Width of the third band of the optical superlattice 8 cos 2x + 8 cos 6x − 10 cos 8x

An atom on the infinite line has H = −d²/dx² + V with V = 8 cos 2x + 8 cos 6x − 10 cos 8x, of period π, in recoil units. Bound the width of band 3, counting the lowest as 1.

Bounds are rounded outwards (lower ones down, upper ones up). Percentages, and bounds on the width for this V, come from the printed numbers.

V is even, so by Floquet theory gap n lies between the levels aₙ and bₙ that grow out of cos nx and sin nx. Band 3 runs from max(a₂, b₂) to min(a₃, b₃), and bounding all four as below shows that these are a₂ and b₃. Adding the amplitudes gives V ≥ v = −26.

a₂ is the second level among 1, cos 2x, cos 4x, …, where
V × 1 = 8 cos 2x + 8 cos 6x − 10 cos 8x
V cos 2x = 4 + 8 cos 4x − 5 cos 6x + 4 cos 8x − 5 cos 10x
V cos 4x = 8 cos 2x − 5 cos 4x + 4 cos 6x + 4 cos 10x − 5 cos 12x
V cos 6x = 4 − 5 cos 2x + 4 cos 4x + 4 cos 8x + 4 cos 12x − 5 cos 14x
V cos 8x = −5 + 4 cos 2x + 4 cos 6x + 4 cos 10x + 4 cos 14x − 5 cos 16x
Twice the mean of f(H − E)g, for f and g up to cos 8x, is the matrix

  [−2E, 8, 0, 8, −10]
  [8, 4 − E, 8, −5, 4]
  [0, 8, 11 − E, 4, 0]
  [8, −5, 4, 36 − E, 4]
  [−10, 4, 0, 4, 64 − E]

At E = 3.59 its pivots in Gaussian elimination (exact in sign) are −7.18, 9.32, 0.546, 38.9 and −3.26. As two are negative, min–max gives a₂ < 3.59. On the omitted waves H − E ≥ q² + v − E, where q ≥ 10 is the wave number. So the Schur complement is at least the matrix minus Σ uuᵀ/(q² + v − E), with u each wave's column of couplings. For the lower bound take E = 3.25:

omitted | u | denominator
cos 10x | (0, −5, 4, 0, 4) | 100 − 26 − 3.25 = 70.75
cos 12x | (0, 0, −5, 4, 0) | 144 − 26 − 3.25 = 114.75
cos 14x | (0, 0, 0, −5, 4) | 196 − 26 − 3.25 = 166.75
cos 16x | (0, 0, 0, 0, −5) | 256 − 26 − 3.25 = 226.75

The entries that change are
(2, 2): 0.75 − 25/70.75 ≈ 0.3966
(2, 3): 8 + 20/70.75 ≈ 8.2827
(2, 5): 4 + 20/70.75 ≈ 4.2827
(3, 3): 7.75 − 16/70.75 − 25/114.75 ≈ 7.3060
(3, 4): 4 + 20/114.75 ≈ 4.1743
(3, 5): 0 − 16/70.75 ≈ −0.2261
(4, 4): 32.75 − 16/114.75 − 25/166.75 ≈ 32.4606
(4, 5): 4 + 20/166.75 ≈ 4.1199
(5, 5): 60.75 − 16/70.75 − 16/166.75 − 25/226.75 ≈ 60.3176

The pivots become −6.50, 10.2, 0.608, 39.9 and 3.69. As only one is negative, a₂ ≥ 3.25.

b₃ is the second level among sin x, sin 3x, sin 5x, …, where
V sin x = −4 sin x + 4 sin 3x − 4 sin 5x + 9 sin 7x − 5 sin 9x
V sin 3x = 4 sin x − 4 sin 3x + 9 sin 5x + 4 sin 9x − 5 sin 11x
V sin 5x = −4 sin x + 9 sin 3x + 4 sin 7x + 4 sin 11x − 5 sin 13x
V sin 7x = 9 sin x + 4 sin 5x + 4 sin 9x + 4 sin 13x − 5 sin 15x
V sin 9x = −5 sin x + 4 sin 3x + 4 sin 7x + 4 sin 11x + 4 sin 15x − 5 sin 17x
Up to sin 9x the matrix is

  [−3 − E, 4, −4, 9, −5]
  [4, 5 − E, 9, 0, 4]
  [−4, 9, 25 − E, 4, 0]
  [9, 0, 4, 49 − E, 4]
  [−5, 4, 0, 4, 81 − E]

At E = 4.56 its pivots are −7.56, 2.56, 4.02, 0.392 and −78.7. As two are negative, b₃ < 4.56. For the lower bound take E = 4.25:

omitted | u | denominator
sin 11x | (0, −5, 4, 0, 4) | 121 − 26 − 4.25 = 90.75
sin 13x | (0, 0, −5, 4, 0) | 169 − 26 − 4.25 = 138.75
sin 15x | (0, 0, 0, −5, 4) | 225 − 26 − 4.25 = 194.75
sin 17x | (0, 0, 0, 0, −5) | 289 − 26 − 4.25 = 258.75

The entries that change are
(2, 2): 0.75 − 25/90.75 ≈ 0.47452
(2, 3): 9 + 20/90.75 ≈ 9.22039
(2, 5): 4 + 20/90.75 ≈ 4.22039
(3, 3): 20.75 − 16/90.75 − 25/138.75 ≈ 20.39351
(3, 4): 4 + 20/138.75 ≈ 4.14414
(3, 5): 0 − 16/90.75 ≈ −0.17631
(4, 4): 44.75 − 16/138.75 − 25/194.75 ≈ 44.50631
(4, 5): 4 + 20/194.75 ≈ 4.10270
(5, 5): 76.75 − 16/90.75 − 16/194.75 − 25/258.75 ≈ 76.39492

The pivots become −7.25, 2.68, 4.26, 1.68 and 32.1. As only one is negative, b₃ ≥ 4.25.

So 0.66 ≤ b₃ − a₂ ≤ 1.31. With other numbers of waves in each sector:

waves | a₂ | b₃ | uncertainty/width | time
2 | [−11, 9] | [−1.5, 6.7] | 2859% | 2 ms
3 | [3.09, 3.75] | [3.92, 4.86] | 162% | 2 ms
4 | [3.12, 3.74] | [4.25, 4.57] | 95% | 2 ms
5 | [3.25, 3.59] | [4.25, 4.56] | 66% | 2 ms
6 | [3.318, 3.390] | [4.316, 4.328] | 8.5% | 2 ms
7 | [3.33171, 3.33210] | [4.31810, 4.31902] | 0.13% | 2 ms
8 | [3.33171, 3.33209] | [4.31817, 4.31855] | 0.077% | 2 ms
9 | [3.33172, 3.33207] | [4.31819, 4.31839] | 0.056% | 2 ms
10 | [3.331746, 3.331776] | [4.3182042, 4.3182069] | 0.0033% | 2 ms
11 | [3.33174824, 3.33174832] | [4.31820439, 4.31820453] | 2.2×10⁻⁵% | 2 ms

The width therefore lies in [0.98645607, 0.98645629], about 20% of the free value 9 − 4. Against b₃ ≈ 4.3182, the upper bound from five waves, 4.5578, is 0.2396 too high and the lower one, 4.2541, is 0.0641 too low. Using the smallest denominator throughout would leave it 0.0685 too low. Aronszajn's projection of V − v on the same waves leaves it 0.0452 too low.

A band's Wannier function is centred on x = 0 if its two edges have the same parity, and on π/2 otherwise (Kohn, Zak). Certified with up to 24 waves, and rounded outwards:

band | bottom | top | centre
1 | a₀ ≥ −8.4126 | b₁ ≤ −8.4090 | π/2
2 | a₁ ≥ 2.0747 | b₂ ≤ 2.7649 | π/2
3 | a₂ ≥ 3.3317 | b₃ ≤ 4.3183 | π/2
4 | a₃ ≥ 14.3178 | a₄ ≤ 16.6114 | 0
5 | b₄ ≥ 19.5199 | a₅ ≤ 24.7493 | π/2

Changing one amplitude:

amplitude of cos 8x | width of band 3
10 | [2.04, 2.05]
0 | [1.63, 1.64]
−5 | [1.30, 1.31]
−10 | [0.986, 0.987]
−20 | [0.515, 0.516]
−30 | [0.259, 0.260]